Temple–Kato bounds from the top down for a linear rotor in an axial field

A linear rotor has H = L² + V with V = 9 cos²θ + cos⁴θ, in units of its rotational constant. E₀ < E₁ < … are its levels with L_z = 1. Starting from a crude lower bound on E₂, enclose E₁ and then E₀.

Bounds are rounded outwards (lower ones down, upper ones up), and energy variances are rounded up. Gaps and percentages come from the rounded numbers as printed.

Writing ψ = f(θ) sin θ e^(iϕ) turns H into −∇² + V on f, where ∇²f = f″ + 3f′ cot θ, with weight sin³θ, and V gains the constant 2. With c = cos θ ∈ [−1, 1] and the constant 2 included, V = c⁴ + 9c² + 2.

Without V, level n is n(n + 3). Since
  V − 2 = c⁴ + 9c² ≥ 0
min–max gives E₂ ≥ 10 + 2 = 12.

Write η for a state's mean energy and σ² for its variance. For χ = c − c³/2, (H − 10)χ = −c⁷/2 − 7c⁵/2 + 4c³ − c. Averaging over the normalized measure, ⟨cⁿ⁺²⟩/⟨cⁿ⟩ = (n + 1)/(n + 5) and odd moments vanish, so ⟨c²⟩ = 1/5, ⟨c⁴⟩ = 3/35, ⟨c⁶⟩ = 1/21, ⟨c⁸⟩ = 1/33, ⟨c¹⁰⟩ = 3/143, ⟨c¹²⟩ = 1/65 and ⟨c¹⁴⟩ = 1/85. Then
  ‖χ‖² = ⟨c⁶/4 − c⁴ + c²⟩ = 1/84 − 3/35 + 1/5 = 53/420
  (χ, (H − 10)χ) = ⟨c¹⁰/4 + 5c⁸/4 − 11c⁶/2 + 9c⁴/2 − c²⟩ = 3/572 + 5/132 − 11/42 + 27/70 − 1/5 = −331/10010
  ‖(H − 10)χ‖² = ⟨c¹⁴/4 + 7c¹²/2 + 33c¹⁰/4 − 27c⁸ + 23c⁶ − 8c⁴ + c²⟩ = 1/340 + 7/130 + 9/52 − 9/11 + 23/21 − 24/35 + 1/5 = 5413/255255
so η₁ = 10 + (−331/10010)/(53/420) = 73804/7579 and σ₁² = (5413/255255)/(53/420) − (1986/7579)² < 0.0994. As (H − E₁)(H − 12) ≥ 0, E₁ ≥ 73804/7579 − 0.0994/(12 − 73804/7579) > 9.6940.

Now E₁ ≥ 19/2 serves in Temple's inequality for the lowest level. For f = 1 − 2c²/3, (H − 4)f = −2c⁶/3 − 5c⁴ + 11c²/3 − 2/3. With the same moments,
  ‖f‖² = ⟨4c⁴/9 − 4c²/3 + 1⟩ = 4/105 − 4/15 + 1 = 27/35
  (f, (H − 4)f) = ⟨4c⁸/9 + 8c⁶/3 − 67c⁴/9 + 37c²/9 − 2/3⟩ = 4/297 + 8/63 − 67/105 + 37/45 − 2/3 = −508/1485
  ‖(H − 4)f‖² = ⟨4c¹²/9 + 20c¹⁰/3 + 181c⁸/9 − 322c⁶/9 + 181c⁴/9 − 44c²/9 + 4/9⟩ = 4/585 + 20/143 + 181/297 − 46/27 + 181/105 − 44/45 + 4/9 = 2984/12285
so η = 4 + (−508/1485)/(27/35) = 28520/8019 and σ² = (2984/12285)/(27/35) − (3556/8019)² < 0.119. Thus E₀ ≥ 28520/8019 − 0.119/(19/2 − 28520/8019) > 3.5365.

Since E₀ ≤ 28520/8019, also (H − 28520/8019)(H − E₁) ≥ 0, and χ gives Kato's E₁ ≤ 73804/7579 + 0.0994/(73804/7579 − 28520/8019) < 9.7541.

So 3.5365 ≤ E₀ ≤ 3.5566, a gap of 0.57% of the height above the bottom of the well. Numerically (uncertified) E₀ ≈ 3.55278. On the same scale the lower bound misses it by 0.46%, and the upper by 0.11%. The interval 9.6940 ≤ E₁ ≤ 9.7541, around the numerical 9.73465, is 0.97% of the numerical spacing.